A wire network of six cells at flux 1/2 per square

· · · 1 2
· 3 4 4 ·
5 3 3 3 3
6 · · 3 ·

Equal digits mark the unit squares of one cell, and thin wires follow the cells' outlines. With f = 1/2 flux quanta per square, bound the lowest eigenvalue λ of (−i d/ds − a)², where a is the vector potential along a wire and junctions are Kirchhoff. In a superconductor, λ sets the Little–Parks shift of Tc.

Bounds are rounded outwards (lower ones down, upper ones up). Percentages come from the printed bounds.

From the picture's lower left corner, the junctions are at A(4, 4), B(2, 3), C(3, 3), D(4, 3), E(1, 2), F(4, 2), G(0, 1), H(1, 1). A ring of length P whose flux is δ from an integer costs at least (2πδ/P)². Share out each wire's kinetic energy among rings:

cells enclosed | wires | P | flux | level | share | share×level ≥
1 | AC AD CD | 4 | 1/2 | π²/16 | 1/6 | 0.1028
2 | AD AD′ | 4 | 1/2 | π²/16 | 1/6 | 0.1028
5 | EG EH GH | 4 | 1/2 | π²/16 | 1/6 | 0.1028
6 | GH GH′ | 4 | 1/2 | π²/16 | 1/6 | 0.1028
1, 4 | AC AD BC BF DF | 8 | 3/2 | π²/64 | 1/6 | 0.0257
3, 5 | BE BF EG FH GH | 16 | 7/2 | π²/256 | 1/3 | 0.0128
1, 3, 4 | AC AD BC BE DF EH FH | 16 | 9/2 | π²/256 | 1/2 | 0.0192
3, 4, 5 | BC BE CD DF EG FH GH | 16 | 9/2 | π²/256 | 1/6 | 0.0064

No wire's shares may exceed 1 in all, and each wire collects share×level from every ring through it. The phase θ is for later.

wire | cells beside it | ℓ | θ = 2πf∫x dy | share used | cost per probability
AC | 1 | 2 | −3π | 5/6 | 0.1028 + 0.0257 + 0.0192 = 0.1477
AD | 1, 2 | 1 | −4π | 1 | 0.1028 + 0.1028 + 0.0257 + 0.0192 = 0.2505
AD′ | 2 | 3 | −5π | 1/6 | 0.1028
BC | 4 | 1 | 0 | 5/6 | 0.0257 + 0.0192 + 0.0064 = 0.0513
BE | 3 | 2 | −π | 1 | 0.0128 + 0.0192 + 0.0064 = 0.0384
BF | 3, 4 | 3 | −2π | 1/2 | 0.0257 + 0.0128 = 0.0385
CD | 1, 4 | 1 | 0 | 1/3 | 0.1028 + 0.0064 = 0.1092
DF | 4 | 1 | −4π | 5/6 | 0.0257 + 0.0192 + 0.0064 = 0.0513
EG | 5 | 2 | 0 | 2/3 | 0.1028 + 0.0128 + 0.0064 = 0.1220
EH | 3, 5 | 1 | −π | 2/3 | 0.1028 + 0.0192 = 0.1220
FH | 3 | 8 | −6π | 1 | 0.0128 + 0.0192 + 0.0064 = 0.0384
GH | 5, 6 | 1 | 0 | 5/6 | 0.1028 + 0.1028 + 0.0128 + 0.0064 = 0.2248
GH′ | 6 | 3 | π | 1/6 | 0.1028

The cheapest wire bounds the whole, so λ ≥ 0.0384, set by BE and FH. From above, London's trial state has constant modulus. If its phase winds (0, 1, 3, 1, 1, 0) times around the cells, its loop currents 2πj obey Kirchhoff's equations, with lengths as resistances and winding − flux as the source:

4j₁ − j₂ − j₄ = −1/2
−j₁ + 4j₂ = 1 − 1/2
14j₃ − 3j₄ − j₅ = 3 − 3
−j₁ − 3j₃ + 6j₄ = 1 − 1
−j₃ + 4j₅ − j₆ = 1 − 1/2
−j₅ + 4j₆ = −1/2

Thus j ≈ (−0.1041, 0.0990, 0.0039, −0.0154, 0.1010, −0.0997), and Σj×(right side) ≈ 0.2019. Times 4π², over the total length 29, this gives λ ≤ 0.2749. The windings (0, 1, 3, 1, 0, 1) give the next-lowest value, 0.2773.

Solving on each wire gives an exact count. The levels below k² number Σ⌊kℓ/π⌋ plus the negative pivots of the Hermitian matrix with diagonal Σ cot kℓ and off-diagonals −Σexp(iθ)/sin kℓ.

Here every kℓ is below π, so only the pivots count.

k | pivots, A to H | count
0.293 | 5.65, 5.65, 5.44, 8.53, 5.49, 0.872, 4.97, 0.020 | 0
0.2931 | 5.65, 5.65, 5.43, 8.53, 5.48, 0.869, 4.96, −0.0031 | 1

The count gives 0.085849 ≤ λ ≤ 0.085908. The rings reach 45% of that upper bound, and London's exceeds it by 220%.

The three methods at this and other fields:

flux f | rings' bound, best shares | λ | London's bound | windings
1/20 | 0.0125 | 0.0230 to 0.0231 | 0.0238 | (0, 0, 0, 0, 0, 0)
1/10 | 0.0200 | 0.0354 to 0.0355 | 0.0378 | (0, 0, 1, 0, 0, 0)
1/5 | 0.0307 | 0.0803 to 0.0804 | 0.141 | (0, 0, 1, 1, 0, 0)
3/10 | 0.0290 | 0.0914 to 0.0915 | 0.193 | (0, 0, 2, 1, 0, 0)
2/5 | 0.0296 | 0.0951 to 0.0952 | 0.298 | (0, 0, 2, 1, 1, 0)
1/2 | 0.0385 | 0.085849 to 0.085908 | 0.275 | (0, 1, 3, 1, 1, 0)